Critical couplings of the well 1/(e^r + 1) in two dimensions, from Birman–Schwinger traces

In the continuum in two dimensions, H = −∇² − g v(r) (ħ = 1, mass ½), with v(r) = 1/(e^r + 1). Bound states with |m| = 1 appear at couplings g₁ < g₂ < …. Bound the first two from the sums Tₙ = Σⱼ gⱼ⁻ⁿ, then repeat for |m| = 2 and for |m| = 3.

Bounds are rounded outwards (lower ones down, upper ones up). Percentages come from the printed numbers.

At zero energy the radial function is r f, with f″ + 3f′/r = −g v f and f(0) = 1. It decays when the Jost function D(g) = f(∞) vanishes. Expanding f = Σ(−g)ⁿfₙ gives f₀ = 1 and fₙ₊₁(r) = ∫₀^r s v(s) [1 − (s/r)²] fₙ(s) ds/2, and these nested integrals were enclosed with piecewise Taylor polynomials in 0.3 s. With D = Σ(−g)ⁿdₙ:

d₁ = ∫ r v dr/2 ≈ 0.4112335
d₂ ≈ 0.05621062, d₃ ≈ 0.003820588, d₄ ≈ 0.0001550184, d₅ ≈ 4.175172×10⁻⁶, d₆ ≈ 8.003412×10⁻⁸

Decimals are shown rounded, and later steps use unrounded values. D is the determinant Π(1 − g/gⱼ) of a positive kernel, so T₁ = d₁, T₂ = d₁T₁ − 2d₂, and so on by Newton's identities:

T₂ ≈ 0.16911301 − 0.11242125 ≈ 0.05669176
T₃ ≈ 0.02331355 − 0.02311569 + 0.01146176 ≈ 0.01165962
T₄ ≈ 0.004794827 − 0.003186679 + 0.001571154 − 0.0006200737 ≈ 0.002559228
T₅ ≈ 0.0005707686, T₆ ≈ 0.0001278585

Positivity means Tₙ^(−1/n) < g₁ < Tₙ₋₁/Tₙ. By Bonferroni's inequalities, the first zero of D cut off at order n is a lower bound for odd n and an upper one for even n. A validated node count gives 4.455895 < g₁ < 4.455896, and brackets give each printed bound's relative error, from the middle of that interval.

n | Tₙ^(−1/n) | Tₙ₋₁/Tₙ | zero at order n
1 | 2.43 (45%) | none | 2.43 (45%)
2 | 4.19 (6.0%) | 7.26 (63%) | none
3 | 4.409 (1.1%) | 4.87 (9.3%) | 4.06 (8.9%)
4 | 4.4460 (0.22%) | 4.56 (2.3%) | 4.540 (1.9%)
5 | 4.4535 (0.054%) | 4.484 (0.63%) | 4.4494 (0.15%)
6 | 4.45531 (0.013%) | 4.4641 (0.18%) | 4.45632 (0.0095%)

Four traces also define a 2×2 Ritz problem, (T₁ − gT₂)(T₃ − gT₄) = (T₂ − gT₃)², or g² − 42.82497g + 172.9550 = 0. Its roots G₁ ≈ 4.5146 and G₂ ≈ 38.310 give g₁ ≤ 4.515, 1.8 times closer than T₃/T₄, and g₂ ≤ 38.4. Taking G₂⁻⁴ ≈ 4.64×10⁻⁷ out of T₄ raises that trace's bound from 4.44603 to g₁ ≥ 4.44623, which removes 2.0% of its error. Taking G₁⁻² ≈ 0.049064 out of T₂ gives g₂ ≥ 11.4, which is 22% below the node count's g₂ ≈ 14.707.

For |m| = 2, the kernel is [1 − (s/r)⁴]/4:
d₁ = ∫ r v dr/4 ≈ 0.2056168
d₂ ≈ 0.01713014, d₃ ≈ 0.0007958776, d₄ ≈ 0.00002376854
T₂ ≈ 0.042278251 − 0.034260273 ≈ 0.008017978
T₃ ≈ 0.0016486307 − 0.0035222432 + 0.0023876327 ≈ 0.0005140202
T₄ ≈ 0.000105691171 − 0.000137349061 + 0.000163645765 − 0.000095074154 ≈ 0.00003691372
Then g² − 109.2269g + 1303.765 = 0, so 12.83 ≤ g₁ ≤ 13.64 and, from T₃, 20.2 ≤ g₂ ≤ 95.6.

For |m| = 3, the kernel is [1 − (s/r)⁶]/6:
d₁ = ∫ r v dr/6 ≈ 0.1370778
d₂ ≈ 0.008168758, d₃ ≈ 0.0002860486, d₄ ≈ 6.700084×10⁻⁶
T₂ ≈ 0.018790334 − 0.016337516 ≈ 0.002452818
T₃ ≈ 0.000336226993 − 0.001119755686 + 0.000858145920 ≈ 0.00007461723
T₄ ≈ 0.0000102283681 − 0.0000200364767 + 0.0000392109294 − 0.0000268003345 ≈ 2.602486×10⁻⁶
Then g² − 212.9727g + 5163.760 = 0, so 24.89 ≤ g₁ ≤ 28.0 and, from T₃, 32.7 ≤ g₂ ≤ 186.

In these two cases node counts give g₁ ≈ 12.999 and 25.662, and g₂ ≈ 27.829 and 45.065, so g₂/g₁ goes from 3.30 to 2.14 and 1.76. Bargmann's 1/T₁ now falls short of g₁ by 63% and 72%, and T₂^(−1/2) by 14% and 21%. These intervals don't order the second |m| = 1 level and the first |m| = 3 level, which the node count puts at g ≈ 14.707 and 25.662.